Bound states of a waveguide dead end with one lead

· · ← A · · B ·
· · · C · D E ·
· · F G H I J K
L M N · · O · ·
· P · · Q R · ·

The lettered columns are 1, 3, 3, 1, 3, 1, 2 and 2 wide, and the rows, from the top, 3, 3, 3, 3 and 2 high. The arrow continues its row or column to infinity. With hard walls, bound the eigenvalues λₙ of −∇² below the continuum.

Bounds are rounded outwards (lower ones down, upper ones up). Gaps and binding energies come from the printed numbers.

The lead is 3 wide, so the continuum's edge is π²/9 = 1.096623. Hersch's method gives each shared border its own number p, and adds p∫ψ² over that border to the energy on one side and −p∫ψ² on the other, which changes nothing in total. Each piece then separates into intervals with these Robin coefficients at their ends (∞ at walls), and λ₁ is at least the lowest piece's level. The table gives each interval's two coefficients and its ground state, with rounded constants and coordinates measured within the piece, and adds up the exact levels, each rounded down.

piece | x ends: ground state | y ends: ground state | level ≥
A | (0.63, ∞): sin(1.89(1−x)) | (−1.7, ∞): sinh(1.70(3−y)) | 3.580 − 2.890 = 0.690
B | (∞, ∞): sin(πx/2) | (−1.3, ∞): sinh(1.30(3−y)) | 2.467 − 1.688 = 0.779
C | (∞, ∞): sin(πx) | (−3, 1.7): cosh(3.00(3−y) + 0.64) | 9.869 − 9.001 = 0.868
D | (∞, −0.4): sin(1.26x) | (−0.9, ∞): sinh(0.891(3−y)) | 1.598 − 0.795 = 0.803
E | (0.4, ∞): sin(0.979(2−x)) | (−0.5, 1.3): sinh(0.474(3−y) + 0.38) | 0.959 − 0.225 = 0.734
F | (∞, 0.5): sin(0.725x) | (−0.1, ∞): sin(0.451(3−y)) | 0.525 + 0.203 = 0.728
G | (−0.5, 0.6): sinh(0.440(1−x) + 0.94) | (∞, 3): sin(0.945y) | −0.194 + 0.893 = 0.699
H | (−0.6, −0.1): cosh(0.637(3−x) − 0.16) | (∞, ∞): sin(πy/3) | −0.406 + 1.096 = 0.690
I | (0.1, 0.1): cos(0.444x − 0.22) | (3, 0.9): sin(0.738y + 0.24) | 0.196 + 0.544 = 0.740
J | (−0.1, 0.7): sin(0.403(2−x) + 0.52) | (∞, 0.5): sin(0.725y) | 0.162 + 0.525 = 0.687
K | (−0.7, ∞): sinh(0.570(2−x)) | (∞, ∞): sin(πy/3) | −0.326 + 1.096 = 0.770
L | (∞, −1.1): sinh(0.553x) | (∞, ∞): sin(πy/3) | −0.307 + 1.096 = 0.789
M | (1.1, −0.1): sin(0.328x + 0.29) | (0.7, ∞): sin(0.770(3−y)) | 0.107 + 0.592 = 0.699
N | (0.1, ∞): sin(0.580(3−x)) | (∞, 0.1): sin(0.580y) | 0.336 + 0.336 = 0.672
O | (∞, ∞): sin(πx) | (1.9, −3): cosh(3.00y + 0.75) | 9.869 − 9.001 = 0.868
P | (∞, ∞): sin(πx/3) | (∞, −0.7): sinh(0.570y) | 1.096 − 0.326 = 0.770
Q | (∞, −1.3): sinh(1.30x) | (∞, ∞): sin(πy/2) | −1.688 + 2.467 = 0.779
R | (1.3, ∞): sin(2.12(1−x)) | (∞, −1.9): sinh(1.90y) | 4.497 − 3.603 = 0.894

The lead at A, with p = −0.63, has π²/9 − 0.63² ≥ 0.699. So λ₁ ≥ 0.672.

Cutting off a lead 1.5 widths down with a Robin wall of coefficient κ leaves a tail that costs at least its threshold minus κ². So λₙ is at least the smaller of that and the cut region's n-th level, which finite elements bound by Lehmann–Goerisch. The same functions, with tails that decay at the rate κ, give upper bounds. Binding is the edge minus the upper bound.

n | κ | lower | upper | binding/edge | gap/binding
1 | 0.475 | 0.870850 | 0.870878 | 20.6% | 0.012%
2 | 0.445 | 0.898499 | 0.898534 | 18.1% | 0.018%
3 | 0.1269 | 1.08044 | 1.08050 | 1.47% | 0.37%

Neumann cuts at the arrows' tails leave level 4 at or above 1.379, so exactly three levels lie below the edge. The maps give the trial probabilities in percent (uncertified), with the sign of ψ, or ± where both signs matter.

n = 1, with under 1% in the lead:
 ·  ·  · <1  ·  · <1  ·
 ·  ·  · <1  ·  1  2  ·
 ·  · 17  3  6  5  9  1
 1 27 25  ·  · <1  ·  ·
 ·  3  ·  · <1 <1  ·  ·

n = 2, with under 1% in the lead:
  ·   ·   ·  <1   ·   ·  <1   ·
  ·   ·   ·  <1   ·  +3  +9   ·
  ·   ·  −2  <1  +9 +16 +35  +4
 <1 −12  −8   ·   ·  <1   ·   ·
  ·  −2   ·   ·  <1  <1   ·   ·

n = 3, with under 1% in the lead:
  ·   ·   ·  <1   ·   ·  <1   ·
  ·   ·   ·  <1   ·  <1  −1   ·
  ·   · +34 +12  +8  <1  −3  <1
 −1 −30  ±5   ·   ·  <1   ·   ·
  ·  −6   ·   ·  <1  <1   ·   ·